Temple and Schur bounds for Fe₄ as a sulfide-bridged cubane

All 4 sites are Fe²⁺ (s = 2). H = Σ J Sᵢ·Sⱼ over 6 bonds (model values, cm⁻¹):
J = 50 on 1–3, 1–4, 2–3
J = 45 on 2–4
J = 40 on 1–2, 3–4
Bound E(S), the lowest energy of total spin S, and find the ground state's spin.

Bounds are rounded outwards (lower ones down, upper ones up), and the squared elements w and the terms of Schur's sum are rounded up. Errors and differences come from the printed numbers.

With S(…) summing spins, H is H₀ = 40 S₁·S₂ + 40 S₃·S₄ + 50 S(1,2)·S(3,4) plus V = −5 S₂·S₄. If S(1,2) and S(3,4) have spins a and b, H₀ has Kambe's levels ε = −5 a(a+1) − 5 b(b+1) + 25 S(S+1) − 480. Also −5 S₂·S₄ ≥ −5×2×2 = −20.

By Weyl, a sector's nth level is at least its nth ε − 20; ρ is this bound for n = 2. Its first Kambe state has ⟨H⟩ = η ≥ E, where each bond of V adds J × projection factors × the dot product of the groups it joins. V's squared elements w to other states follow from 6j symbols, and only nonzero ones are listed. Temple gives E ≥ η − Σw/(ρ − η) if η < ρ. The Schur complement gives E ≥ L if L < ρ and Σ w/(ε − 20 − L) ≤ η − L.

S = 0, 5 multiplets: (a, b) = (4, 4) at ε = −680, (3, 3) at −600, (2, 2) at −540, (1, 1) at −500, …
  η = −680 − 5×(1/2)×(1/2)×(−20) = −655, and ρ = −620.
  To (3, 3) at −600: w = 5²×9/7 < 32.15
  Temple: E ≥ −655 − 32.15/35 ≥ −655.919.
  Schur: L = −655.896 works, as 32.15/35.896 ≤ 0.8957 ≤ 0.896.

S = 1, 12 multiplets: (a, b) = (4, 4) at ε = −630, (3, 4) at −590, (4, 3) at −590, (3, 3) at −550, …
  η = −630 − 5×(1/2)×(1/2)×(−19) = −606.25, and ρ = −610.
  To (3, 4) at −590: w = 5²×5/16 = 7.8125
  To (4, 3) at −590: w = 5²×5/16 = 7.8125
  To (3, 3) at −550: w = 5²×135/112 < 30.14
  Temple fails, as η ≥ ρ.
  Schur: L = −612.714 works, as 7.8125/2.714 + 7.8125/2.714 + 30.14/42.714 ≤ 2.8786 + 2.8786 + 0.7057 = 6.4629 ≤ 6.464.

Diagonalization certifies −655.46171 ≤ E(0) ≤ −655.46170. Errors from that upper end, relative to η − E ≈ −655 + 655.4617 = 0.4617, with Schur and Ritz keeping the lowest Kambe states exactly:
  Weyl: ≥ −700 (9647%)
  Temple: ≥ −655.919 (99.0%)
  1 state: ≥ −655.896 (94%), ≤ −655 (100%)
  2 states: ≥ −655.4633 (0.35%), ≤ −655.4562 (1.2%)
  3 states: ≥ −655.46172 (<0.01%), ≤ −655.46165 (0.011%)

For other spins Weyl gives E(2) ≥ −550 from (4, 4), E(3) ≥ −400 from (4, 4), E(4) ≥ −200 from (4, 4), and no less for the rest. So S = 0 is lowest, by between −612.714 + 655.4617 = 42.7477 and −606.25 + 655.46171 = 49.21171 cm⁻¹.